The lowest band of a two-dimensional electron in a reversing magnetic field

H = −∂²/∂x² + (−i∂/∂y − A(x))² + V(x) acts in the continuum plane. The field B = A′ is 1 for x < 0, 0 for 0 < x < 1, −1 for 1 < x < 1.5 and 1 for x > 1.5, and A(0) = 0. V is −0.5 for 0 < x < 1, and otherwise 0. Enclose E, the bottom of the spectrum.

Bounds are rounded outwards (lower ones down, upper ones up), and the least values of G and the parabolas' minima are rounded down. Gaps come from the printed numbers.

Here A = x, 0, −x + 1 and x − 2 in turn. For ψ = e^(iky)f(x), the potential for f is (A − k)² + V, with lowest level E(k). The commutator of the two velocities gives H ≥ B + V ≥ −1. Keeping some kinetic energy, H ≥ −0.7975∂²/∂x² + 0.45B + V, a potential with steps 0.45, −0.5, −0.45 and 0.45 whose spectrum starts above 0.109.

From above, take f = 21 + 8x − 4x² on −1.5 < x < 3.5, and 0 elsewhere.
x | ∫f² | ∫f′² | ∫Af² | ∫A²f²
−1.5 to 0 | 1359/5 | 312 | −4563/40 | 10287/140
0 to 1 | 8423/15 | 64/3 | 0 | 0
1 to 1.5 | 4564/15 | 8/3 | −1801/24 | 521/21
1.5 to 3.5 | 7936/15 | 992/3 | 704/15 | 10112/105
The best k is ⟨A⟩ ≈ −0.0853, with energy 0.40000 + 0.11676 − 0.00728 − 0.16846 (the last from V), so E ≤ 0.342.

At k = −0.1, for any continuous F, expanding ∫(f′ + Ff)² ≥ 0 bounds E(k) by the least of G = F′ − F² + (A + 0.1)² + V.
x | F | G | least
below −1 | −0.4 + 0.8x | 0.65 + 0.84x + 0.36x² | 0.160
−1 to −0.75 | −0.4 + 0.8x | 0.65 + 0.84x + 0.36x² | 0.170
−0.75 to −0.5 | −0.43 + 0.76x | 0.5851 + 0.8536x + 0.4224x² | 0.182
−0.5 to −0.25 | −0.47 + 0.68x | 0.4691 + 0.8392x + 0.5376x² | 0.183
−0.25 to 0 | −0.5 + 0.56x | 0.32 + 0.76x + 0.6864x² | 0.172
0 to 0.25 | −0.5 + 0.92x | 0.18 + 0.92x − 0.8464x² | 0.180
0.25 to 0.5 | −0.45 + 0.72x | 0.0275 + 0.648x − 0.5184x² | 0.157
0.5 to 0.75 | −0.43 + 0.68x | 0.0051 + 0.5848x − 0.4624x² | 0.181
0.75 to 1 | −0.46 + 0.72x | 0.0184 + 0.6624x − 0.5184x² | 0.162
1 to 1.25 | 0.02 + 0.24x | 1.4496 − 2.2096x + 0.9424x² | 0.154
1.25 to 1.5 | 0.02 + 0.24x | 1.4496 − 2.2096x + 0.9424x² | 0.160
1.5 to 1.75 | −0.16 + 0.36x | 3.9444 − 3.6848x + 0.8704x² | 0.161
1.75 to 2 | −0.44 + 0.52x | 3.9364 − 3.3424x + 0.7296x² | 0.170
2 to 2.25 | −0.6 + 0.6x | 3.85 − 3.08x + 0.64x² | 0.160
2.25 to 2.5 | −0.69 + 0.64x | 3.7739 − 2.9168x + 0.5904x² | 0.171
above 2.5 | −1.09 + 0.8x | 3.2219 − 2.056x + 0.36x² | 0.286
So E(−0.1) ≥ 0.154, against an uncertified estimate of 0.217.

Outside −3 ≤ k ≤ 2.5, |A − k| ≥ 2.5 for 0 ≤ x ≤ 1.5. Any zero of A − k then has 2.5 magnetic lengths of uniform field on each side. Cut out with Neumann ends, that oscillator starts above 0.98|B|, and the potential is higher everywhere else, so E(k) ≥ 0.98. In between, E(k) − k² is a minimum of functions linear in k, so it's concave and lies above its chords. Fine step potentials bound E(k) at each node:
k | E(k) ≥ | parabola below E back to the last node (rounded) | its minimum
−3 | 0.999 | – | –
−1.4 | 0.928 | k² + 4.3556k + 5.0659 | 0.323 at −2.18
−0.5 | 0.321 | k² + 1.2256k + 0.6838 | 0.308 at −0.61
−0.2 | 0.219 | k² + 0.3600k + 0.2510 | 0.219 at −0.2
0 | 0.230 | k² + 0.2550k + 0.2300 | 0.213 at −0.13
0.2 | 0.304 | k² + 0.1700k + 0.2300 | 0.230 at 0
1.1 | 0.942 | k² − 0.5911k + 0.3822 | 0.294 at 0.30
2.5 | 0.999 | k² − 3.5593k + 3.6472 | 0.480 at 1.78
The weakest stretch, −0.2 to 0, gives E ≥ 0.213.

Finite elements at k = −0.132 give E ≤ 0.215977. Adding nodes where the bound is weakest, with each E(k) bounded to five places:
nodes | weakest k | lower | gap/max abs(B) | seconds
2 | −0.25 | −6.6 | 6.8 | 1
4 | 1.10 | −1.0 | 1.2 | 2
7 | −0.16 | 0.205 | 0.011 | 3
11 | −0.13 | 0.215943 | 3.4e-5 | 4
With 11 nodes, the parabolas stay above the unrounded upper bound outside [−0.14, −0.1], so any minimizing k lies there.

At k = −0.132, ⟨x⟩ ≈ 0.75, ⟨(A − k)²⟩ ≈ 0.116 and E″ ≈ 1.6, and the regions hold 0.2063, 0.4126, 0.1733 and 0.2078 of the state (uncertified). The band dips at least 0.784 below the bulk Landau level 1.